Quantum Max Cut on a graph with 9 vertices and 15 edges

On 9 qubits, hᵢⱼ = (1 − SWAPᵢⱼ)/2 projects on a singlet. Bound the top eigenvalue λ of Σ hᵢⱼ over the 15 edges 1–2, 1–6, 2–3, 2–4, 2–6, 2–8, 3–4, 4–5, 4–6, 4–9, 5–6, 6–7, 7–8, 7–9, 8–9.

Bounds are rounded outwards (lower ones down, upper ones up). Percentages come from the printed bounds, and the share of λ that the matching achieves is rounded down.

Any state's score bounds λ from below. A maximum cut, {1,3,5,6,8,9} | {2,4,7}, misses 1–6, 2–4, 5–6, 8–9, and scores 11/2 as a product state. Singlets on the matching 2–3, 4–9, 5–6, 7–8 leave 1/4 on the other edges, and score 4 + 11/4 = 6.75.

From above, a star of d edges has Σh ≤ (d+1)/2, so the positive parts of 2⟨h⟩ − 1 form a fractional matching. Its dual, yᵢ + yⱼ ≥ 1 with y = 1/2 on every vertex, gives λ ≤ (15 + 4.5)/2 = 9.75.

Squares of Hermitian operators are nonnegative, and expand by h² = h and {hᵢⱼ, hᵢₖ} = (hᵢⱼ + hᵢₖ − hⱼₖ)/2. Images are under the 6 symmetries generated by (2 6)(3 5)(7 8) and (1 3)(4 6)(7 9).
  (2 − (h₁₂ + h₂₃ + h₂₈))² = 4 − 2(h₁₂ + h₂₃ + h₂₈) − 0.5(h₁₃ + h₁₈ + h₃₈), weight 6, 3 images
  (10 − 4(h₁₂ + h₂₃) − 2(h₂₄ + h₂₆) − 5h₂₈)² = 100 − 38(h₁₂ + h₂₃) − 21(h₂₄ + h₂₆) − 45h₂₈ − 8h₁₃ − 4(h₁₄ + h₁₆ + h₃₄ + h₃₆) − 10(h₁₈ + h₃₈) − 2h₄₆ − 5(h₄₈ + h₆₈), weight 6, 3 images
  (3 − 2(h₁₂ + h₁₆ + h₂₆))² = 9 − 6(h₁₂ + h₁₆ + h₂₆), weight 3, 3 images
  (3 − 2(h₇₈ + h₇₉ + h₈₉))² = 9 − 6(h₇₈ + h₇₉ + h₈₉), weight 47
The weighted sum is ≥ 0, with constant 3×6×4 + 3×6×100 + 3×3×9 + 47×9 = 2376. Dropping non-edges, each coefficient of −h should reach 282:
  1–2, 1–6, 2–3, 3–4, 4–5, 5–6: 6×2 + 6×38 + 6×4 + 3×6 = 282
  2–4, 2–6, 4–6: 2×6×21 + 6×2 + 3×6 = 282
  2–8, 4–9, 6–7: 6×2 + 6×45 = 282
  7–8, 7–9, 8–9: 47×6 = 282
So λ ≤ 2376/282 < 8.4256.

Diagonalization certifies 7.5758 ≤ λ ≤ 7.5759. Measured from the lower end, the stars are 29% off and these squares 11%. At level k of a hierarchy, a semidefinite program finds the best sum of squares of degree-k polynomials in Paulis or swaps:
  Pauli level 1 (9 moments): λ ≤ 10.5001, 39% off
  swap level 1 (81 moments): λ ≤ 7.8736, 3.9% off
  Pauli level 2 (81 moments): λ ≤ 7.7387, 2.2% off
  swap level 1 plus products of two edges (239 moments, 0.2 s): λ ≤ 7.5779, 0.028% off

Uncertified ⟨h⟩ at swap level 1 (in brackets, one of several top eigenstates, symmetrized), for one edge of each symmetry class: 0.55 (0.50) on 1–2, 0.31 (0.35) on 2–4, 0.71 (0.70) on 2–8, 0.49 (0.47) on 7–8.

Total spin 9/2 scores 0. For each lower total spin S, the top eigenvalue, and its bound from swap level 1 with ⟨hS²⟩ = S(S+1)⟨h⟩ imposed:
  S = 7/2, irrep [8,1], dimension 9 − 1 = 8: x/2 ≈ 3.301, where x³ − 12x² + 42x − 42 = 0; bound 3.318
  S = 5/2, irrep [7,2], dimension 36 − 9 = 27: 5.665; bound 5.864
  S = 3/2, irrep [6,3], dimension 84 − 36 = 48: 7.382; bound 7.524
  S = 1/2, irrep [5,4], dimension 126 − 84 = 42: 7.576; bound 7.842
Only S = 1/2 has a bound reaching λ.

By the printed squares alone, the matching achieves 6.75/8.4256 ≥ 80.1% of λ.